First hole band in a continuum model of twisted bilayer MoTe₂ at 3.7°, with a 10 meV bias

Take a moiré period of 5.5 nm and a mass of 0.6 mₑ, rounded so that a wave p = (h, j), in reciprocal vectors 60° apart, costs 110|p|² = 110(h² + hj + j²) meV. Summing over g = (1, 0), (−1, 1), (0, −1), and with illustrative couplings, one valley's holes see −42 Σ cos(g·r + 108°) + 5 in layer 1 and −42 Σ cos(g·r − 108°) − 5 in layer 2. Tunnelling out of layer 2 multiplies by −24 Σ exp(iq·r), over q = (−1/3, −1/3), (2/3, −1/3), (−1/3, 2/3). Bloch vector k has p = k + G + K in layer 1 and k + G − K in layer 2, with K = (1/3, 1/3). G is any reciprocal vector. With bands E₁(k) ≤ E₂(k) ≤ …, bound the first one's width W and the gap Δ = min E₂ − max E₁, and test whether the band is topological.

Bounds not marked as approximate are rounded outwards (lower ones down, upper ones up), scaled squared distances up and margins down. Percentages and bounds on W and Δ come from the printed numbers.

The potential is at least −128.3 and the tunnelling at most 72 in norm, so H ≥ 110|p|² − 200.3. Using that on the waves beyond a cutoff, in the Schur complement, gives a lower matrix to set against Ritz's. At Γ and ±K, combine each wave with its turns by 120°, which takes (1, 0) to (−1, 1), and by 240°, weighted by 1, ωᵐ and ω²ᵐ, with ω = exp(2πi/3). H conserves this rotation index m, and the waves with |p|² ≤ 1/3 give these small matrices:

k | m | layer: diagonal entry | size of coupling | lowest level ≤ | with more waves
Γ | 0 | 1: 110/3 + 5 − 42 cos 108° ≈ 54.645; 2: 110/3 − 5 − 42 cos 108° ≈ 44.645 | 48 | 1.39 | [−2.43, −2.42]
Γ | 1 | 1: 110/3 + 5 − 42 cos 228° ≈ 69.77; 2: 110/3 − 5 − 42 cos 228° ≈ 59.77 | 24 | 40.26 | [15.94, 15.95]
Γ | 2 | 1: 110/3 + 5 − 42 cos 348° ≈ 0.58; 2: 110/3 − 5 − 42 cos 348° ≈ −9.42 | 24 | −28.93 | [−35.21, −35.20]
K | 0 | 1: 110/3 + 5 − 42 cos 108° ≈ 54.65; 2: −5 | 24√3 | −26.33 | [−43.67, −43.66]
K | 1 | 1: 110/3 + 5 − 42 cos 348° ≈ 0.584 | – | 0.59 | [−20.29, −20.28]
K | 2 | 1: 110/3 + 5 − 42 cos 228° ≈ 69.7702 | – | 69.78 | [32.44, 32.45]
−K | 0 | 1: 5; 2: 110/3 − 5 − 42 cos 108° ≈ 44.645 | 24√3 | −21.23 | [−36.44, −36.43]
−K | 1 | 2: 110/3 − 5 − 42 cos 348° ≈ −9.416 | – | −9.41 | [−29.67, −29.66]
−K | 2 | 2: 110/3 − 5 − 42 cos 228° ≈ 59.7702 | – | 59.78 | [27.79, 27.80]

In the whole zone |k| ≤ 1/√3, and one lower matrix serves for all levels below −11 if the omitted waves lie higher:

waves | omitted waves at least | upper − lower for E₁ and E₂ at the corners
24 | 110(√(13/3) − 1/√3)² − 200.3 ≈ 49 | up to about 7.8
42 | 110(√(19/3) − 1/√3)² − 200.3 ≈ 213 | up to about 0.19
72 | 110(√(31/3) − 1/√3)² − 200.3 ≈ 565 | up to about 0.0011

The rotations and a mirror with complex conjugation leave 1/6 of the zone, a triangle with corners Γ = (0, 0), K′ = (2/3, −1/3) and K = (1/3, 1/3) (K′ is equivalent to −K). Cut it into cells, and let μ ≤ E₁ be the lower matrix's least eigenvalue. For any point c, μ − 110|k − c|² is concave in k, so its least value at the corners bounds the whole cell. With rounded entries, four triangles give E₁ ≥ −47.86:

corners | μ there | c | 110 × squared distance to c | least difference
Γ, (1/3, −1/6), (1/6, 1/6) | −35.21, −37.03, −39.69 | (0.2, 0.05) | 5.78, 3.95, 1.20 | −40.99
(1/6, 1/6), (1/3, −1/6), K | −39.69, −37.03, −43.67 | (0.33, 0.14) | 2.54, 10.24, 4.19 | −47.86
(1/3, −1/6), (1/2, 0), K | −37.03, −40.01, −43.67 | (0.33, 0.14) | 10.24, 2.72, 4.19 | −47.86
(1/3, −1/6), K′, (1/2, 0) | −37.03, −36.44, −40.01 | (0.49, −0.1) | 4.34, 4.89, 1.23 | −41.37

From above, freeze each cell's lowest state at its centre. Its energy is convex in k, so the corners prove E₁ ≤ −28.44:

corners | frozen state's energy there
Γ, (1/3, −1/6), (1/6, 1/6) | −31.17, −33.82, −35.63
(1/6, 1/6), (1/3, −1/6), K | −38.99, −28.44, −38.84
(1/3, −1/6), (1/2, 0), K | −28.68, −39.34, −38.61
(1/3, −1/6), K′, (1/2, 0) | −34.14, −32.75, −36.07

E₂ is bounded from below like E₁, after adding to the lower matrix a large multiple of the projector on the centre's lowest state, which has rank one. Conversely, E₁ ≤ −43.6633 at K, E₁ ≥ −35.2063 at Γ and E₂ ≤ −29.6608 at −K, so Δ ≤ 5.5455 and W ≥ 8.4570. The slack is the distance to that, as a share of it. Now bisect the worst cell repeatedly, each half keeping its parent's bound if that is better. Here the corner values and distances aren't rounded.

triangles, at most | min E₁ ≥ | max E₁ ≤ | min E₂ ≥ | W ≤ | slack | time
4 | −47.63 | −28.44 | −31.93 | 19.19 | 127% | 0.2 s
16 | −43.70 | −34.43 | −29.68 | 9.27 | 9.6% | 0.7 s
64 | −43.6637 | −35.2061 | −29.6750 | 8.4576 | 0.0071% | 1.9 s

So 8.4570 ≤ W ≤ 8.4576 and 5.5311 ≤ Δ ≤ 5.5455 meV. The band is isolated, with Δ/W ≥ 0.65, and has m = 2, 0 and 0 at Γ, K and −K. Up to sign, their sum is the Chern number modulo 3, so it isn't zero.

As the bias (half of which is added to layer 1, and half taken from the last layer) varies from its 10 meV, these are the lowest state's m and the least margin by which it lies below the next:

bias | Γ | K | −K
0 | 2, by 20 | 0, by 14 | 0, by 14
5 | 2, by 21 | 0, by 19 | 0, by 10
15 | 2, by 25 | 0, by 27 | 0, by 2.8
40 | 2, by 39 | 0, by 49 | 1, by 15
80 | 2, by 46 | 0, by 84 | 1, by 35

So bands 1 and 2 touch at −K between 15 and 40.